Temple and Schur bounds for Fe₃ as a triangle

All 3 sites are Fe³⁺ (s = 5/2). H = Σ J Sᵢ·Sⱼ over 3 bonds (model values, cm⁻¹):
J = 26 on 2–3
J = 25 on 1–3
J = 20 on 1–2
Bound E(S), the lowest energy of total spin S, and find the ground state's spin.

Bounds are rounded outwards (lower ones down, upper ones up), and the squared elements w and the terms of Schur's sum are rounded up. Errors and differences come from the printed numbers.

With S(…) summing spins, H is H₀ = 20 S₁·S₂ + 25 S(1,2)·S₃ plus V = S₂·S₃. If S(1,2) has spin a, H₀ has Kambe's levels ε = −2.5 a(a+1) + 12.5 S(S+1) − 284.375. Also S₂·S₃ ≥ −(5/2)×(5/2 + 1) = −8.75.

By Weyl, a sector's nth level is at least its nth ε − 8.75; ρ is this bound for n = 2. Its first Kambe state has ⟨H⟩ = η ≥ E, where each bond of V adds J × projection factors × the dot product of the groups it joins. V's squared elements w to other states follow from 6j symbols, and only nonzero ones are listed. Temple gives E ≥ η − Σw/(ρ − η) if η < ρ. The Schur complement gives E ≥ L if L < ρ and Σ w/(ε − 8.75 − L) ≤ η − L.

S = 3/2, 4 multiplets: a = 4 at ε = −287.5, 3 at −267.5, 2 at −252.5, 1 at −242.5.
  η = −287.5 + 1×(1/2)×(−25/2) = −293.75, and ρ = −276.25.
  To a = 3 at −267.5: w < 2.679
  Temple: E ≥ −293.75 − 2.679/17.5 ≥ −293.904.
  Schur: L = −293.902 works, as 2.679/17.652 ≤ 0.1518 ≤ 0.152.

S = 1/2, 2 multiplets: a = 3 at ε = −305, 2 at −290.
  η = −305 + 1×(1/2)×(−10) = −310, and ρ = −298.75.
  To a = 2 at −290: w = 27/16 = 1.6875
  Temple: E ≥ −310 − 1.6875/11.25 ≥ −310.150.
  Schur: L = −310.149 works, as 1.6875/11.399 ≤ 0.1481 ≤ 0.149.

Diagonalization certifies −293.871967 ≤ E(3/2) ≤ −293.871966. Errors from that upper end, relative to η − E ≈ −293.75 + 293.871966 = 0.121966, with Schur and Ritz keeping the lowest Kambe states exactly:
  Weyl: ≥ −296.25 (1950%)
  Temple: ≥ −293.904 (26%)
  1 state: ≥ −293.902 (25%), ≤ −293.75 (100%)
  2 states: ≥ −293.87213 (0.13%), ≤ −293.87108 (0.73%)
  3 states: ≥ −293.871968 (<0.01%), ≤ −293.871962 (<0.01%)
Second-order perturbation theory, −293.75 − 2.679/20 ≈ −293.884, is too low by 9.9% of η − E.

For other spins Weyl gives E(5/2) ≥ −258.75 from a = 5, E(7/2) ≥ −171.25 from a = 5, E(9/2) ≥ −58.75 from a = 5, and no less for the rest. So S = 1/2 is lowest, by between −293.871967 + 310 = 16.128033 and −293.871966 + 310.149 = 16.277034 cm⁻¹.